Quantum bond vibrations in a C₁₄H₁₄ skeleton with one six-membered ring

In a Su–Schrieffer–Heeger model without Coulomb terms, 14 π electrons in all, each of spin ½, move on 14 carbon atoms, bonded along 1–2–3–4–5–6–7–8–9–10–5, 6–11–12–13–14. The one-electron matrix h has −t on each of the 14 bonds, and each t is the coordinate of its own untruncated oscillator, with the potential (t − 1)²/κ and the quantum ω. In units of an unstrained bond's hopping, κ = 0.8 and ω = 0.2. Enclose the ground energy E, counted from the free oscillators' zero-point energy.

Bounds are rounded outwards (lower ones down, upper ones up), and both terms of a bond's energy are rounded so as to lower it. The tables' gaps come from the printed numbers.

At t = 1, det(x + h) = (x² − x − 1)(x² + x − 1)(x⁵ − x⁴ − 5x³ + 3x² + 5x − 2)(x⁵ + x⁴ − 5x³ − 3x² + 5x + 2). The occupied Hückel levels are −2.268, −1.714, −1.618, −1.216, −1.141, −0.618, −0.371, which give −17.892. A Lewis structure that doubles 1–2, 3–4, 5–10, 6–7, 8–9, 11–12, 13–14, at t = 1.8, gives E ≤ −7·2.8 = −19.6.

At any geometry the electrons' energy is at least −tr|X|, with X = h − μ, and tr|X| ≤ tr(A + XA⁻¹X)/2 for every matrix A > 0. That is quadratic in the t's, so H lies above a set of softened harmonic oscillators. For μ = 0 and a diagonal A, each atom adds −A/2. A bond gains −ct², with c the mean of 1/A on its two atoms, and its ground energy is −c/(1 − κc) + (ω/2)(√(1 − κc) − 1).
A = 2.2, as in McClelland's bound, gives E ≥ −14·1.1 − 14(0.7143 + 0.0203) = −25.6844. Better, take A = 1.7 on the two atoms with one bond, 2.2 on the ten atoms with two bonds and 2.6 on the two atoms with three bonds:
two bonds of type 1–2: c = 195/374, 1 − κc = 109/187, energy −0.8945 − 0.0237
seven bonds of type 2–2: c = 5/11, 1 − κc = 7/11, energy −0.7143 − 0.0203
four bonds of type 2–3: c = 60/143, 1 − κc = 95/143, energy −0.6316 − 0.0185
one bond of type 3–3: c = 5/13, 1 − κc = 9/13, energy −0.5556 − 0.0168
So E ≥ −(2·1.7 + 10·2.2 + 2·2.6)/2 − 2·0.9182 − 7·0.7346 − 4·0.6501 − 1·0.5724 = −25.4514.

From above, relaxing the bonds to t = 1 + κp, with p the bond order, moves the levels to −3.33, −2.60, −2.48, −1.83, −1.74, −1.11, −0.78, at an elastic cost of 4.973. From the unrounded levels, that determinant gives E ≤ −22.781, and mixing in states with one phonon and one electron–hole pair gives E ≤ −22.863 (20 ms). The unrounded levels' HOMO–LUMO gap goes from 0.742 to 1.566. The tables give upper minus lower bound relative to the upper bound's gain over Hückel, here 4.971. The choice A = |X|, with μ at the Fermi level, makes the inequality exact at one geometry. At the relaxed one its diagonal is 1.61, 2.10, 1.95, 1.95, 2.27, 2.27, 1.98, 2.02, 2.02, 1.98, 1.95, 1.95, 2.10, 1.61. The first two rows are worked above, and each later bound is a separate certificate with a full matrix A.
A | E ≥ | gap
a number | −25.6844 | 57%
by number of bonds | −25.4514 | 52%
|X| with every t ≈ 1.51 | −24.093 | 25%
|X| at the relaxed geometry | −23.189 | 6.6%
optimized (6 ms) | −23.182 | 6.4%

At the relaxed geometry the comparison potential touches the true one and is convex, so for classical nuclei that geometry is the global minimum (to 10⁻⁶ in energy). The optimized A leaves frequencies of 0.60, 0.60, 0.64, 0.65, 0.66, 0.70, 0.72, 0.73, 0.75, 0.79, 0.79, 0.80, 0.81, 0.83 times ω. Against the determinant it loses 0.401, 1.7% of that in the potential's minimum and 98.3% in zero-point energy, while the phonon admixture gains 0.082. Uncertified:
bonds | Hückel p | relaxed t | mean t in the lower bound
1–2, 13–14 | 0.87 | 1.74 | 1.72
2–3, 12–13 | 0.48 | 1.30 | 1.31
3–4, 11–12 | 0.79 | 1.69 | 1.66
4–5, 6–11 | 0.46 | 1.30 | 1.31
5–6 | 0.53 | 1.46 | 1.44
5–10, 6–7 | 0.60 | 1.50 | 1.48
7–8, 9–10 | 0.68 | 1.54 | 1.54
8–9 | 0.64 | 1.51 | 1.50

one change | range of relaxed t | E ≥, relaxed A | E ≥, optimized A | E ≤ | gap
ω = 0.03 | as above | −22.843 | −22.843 | −22.794 | 1.0%
ω = 0.3 | as above | −23.393 | −23.377 | −22.900 | 9.5%
ω = 0.5 | as above | −23.801 | −23.758 | −22.966 | 16%
ω = 1 | as above | −24.820 | −24.666 | −23.100 | 30%
κ = 0.1 | 1.04 to 1.09 | −18.563 | −18.562 | −18.508 | 8.8%
κ = 0.2 | 1.09 to 1.18 | −19.230 | −19.229 | −19.126 | 8.3%
κ = 0.3 | 1.13 to 1.27 | −19.894 | −19.891 | −19.745 | 7.9%
κ = 1.2 | 1.40 to 2.13 | −25.816 | −25.807 | −25.388 | 5.6%
κ = 1.5 | 1.45 to 2.43 | −27.787 | −27.777 | −27.297 | 5.1%